Glauber dynamics of the Ising ferromagnet in a field on the square lattice

Every site of the square lattice (each site has 4 neighbours) has a spin + or −. A configuration's weight has a factor 5/3 per bond with equal spins and 5 per +. At rate 1 each site is redrawn given the rest. Bound the generator's least nonzero decay rate Δ, for all large periodic systems whose sides are multiples of 6 cells.

All bounds and ranges are rounded outwards (lower limits down, upper ones up). The percentage width comes from the printed bounds.

Dobrushin's bound. A one-site difference between two coupled copies heals at rate 1. It spreads to a neighbour no faster than its influence, the total variation by which it changes that neighbour's law. So Δ ≥ 1 − Σ influence. Throughout, outside neighbours are treated as independent, even if shared or adjacent, which only adds cases. A site's law, as one neighbour (the partner) changes, with one row for each value of its odds:
other neighbours | odds +:− without the partner | P(+) if the partner is +, − | influence (decimals rounded up)
+++ | 625:27 | 3125/3206, 125/134 | 0.0419
++− | 25:3 | 125/134, 5/6 | 20/201
+−− | 3:1 | 5/6, 9/14 | 4/21
−−− | 27:25 | 9/14, 81/206 | 180/721
Here 1 − (4·180/721) gives Δ ≥ 1/721.

Pairs. Minus the generator is a sum H of projectors hₓ = 1 − (conditional average over site x), which commute unless adjacent, so H² ≥ H + Σ{h,h′} over bonds. Also {h,h′} ≥ −c(h + h′), with c the two sites' maximal correlation given the rest. The largest distinct values:
their odds without each other | joint weights | c²
27:25, 27:25 | [[729,405], [405,625]] | 291600²/(1134·1030·1134·1030) = 32400/519841
So the largest c equals the largest influence, and this gains nothing on Dobrushin.

The coefficient of h may depend on the other sites, which h leaves alone. An exact check shows {h,h′} + ah + a′h′ ≥ 0 with these a, listed by the site's odds without its partner, for partner +, −:
625:27 → 0.14, −0.04; 25:3 → 0.2, −0.03; 27:25 → 0.53, 0.14; 3:1 → 0.3, 0.01
Over its bonds, a site's a add up to 4·0.14 = 0.56 amid ++++; −0.04 + 3·0.2 = 0.56 amid +++−; −2·0.03 + 2·0.3 = 0.54 amid ++−−; 0.53 + 3·0.01 = 0.56 amid +−−−; 4·0.14 = 0.56 amid −−−−. The largest possible sum is 0.56, so Δ ≥ 0.44.

Clusters. A semidefinite program shares the products in H² among the bonds and the connected sets of k sites, so that each set's Σb{h,h′} + Σah is ≥ 0 for every boundary. Then Δ ≥ 1 − Σa, summed over the sets that contain a site.
k | shapes | boundary cases | Δ ≥ (each a constant) | Δ ≥ (each a depends on the neighbours) | unknowns in the latter | seconds
2 | 1 | 10 | 0.00138 | 0.472 | 8 | 0.02
3 | 1 | 40 | 0.0684 | 0.591 | 27 | 0.1
4 | 3 | 149 | 0.170 | 0.703 | 61 | 2
5 | 4 | 663 | 0.282 | 0.778 | 153 | 40
Without the positive products of non-neighbours, k = 5 gives 0.543.

Upper bound. Δ ≤ ⟨H²⟩/⟨H⟩ for any test function. Take Σεₓuₓ, with u = 1, −1 on +, − and ε of one sign. With dₓ = hₓuₓ, the ratio is 1 + 2Σ_bonds Re(ε*ε′)⟨dd′⟩/Σ_sites |ε|²⟨d²⟩. Each average lies between its extremes over all boundary conditions of a surrounding patch:
patch | ⟨d²⟩ | ⟨dd′⟩ | Δ ≤
8 sites (0.01 s) | 0.116 to 0.235 | −0.0295 to −0.0054 | 0.909
10 sites (0.01 s) | 0.117 to 0.178 | −0.0179 to −0.0055 | 0.877
14 sites (0.02 s) | 0.117 to 0.144 | −0.00944 to −0.0056 | 0.845
20 sites (0.5 s) | 0.118 to 0.125 | −0.00681 to −0.00565 | 0.820
Per cell, the last is 1 + (−4·0.00565)/(0.125). So 0.778 ≤ Δ ≤ 0.820, a width of 5.1% of the upper bound.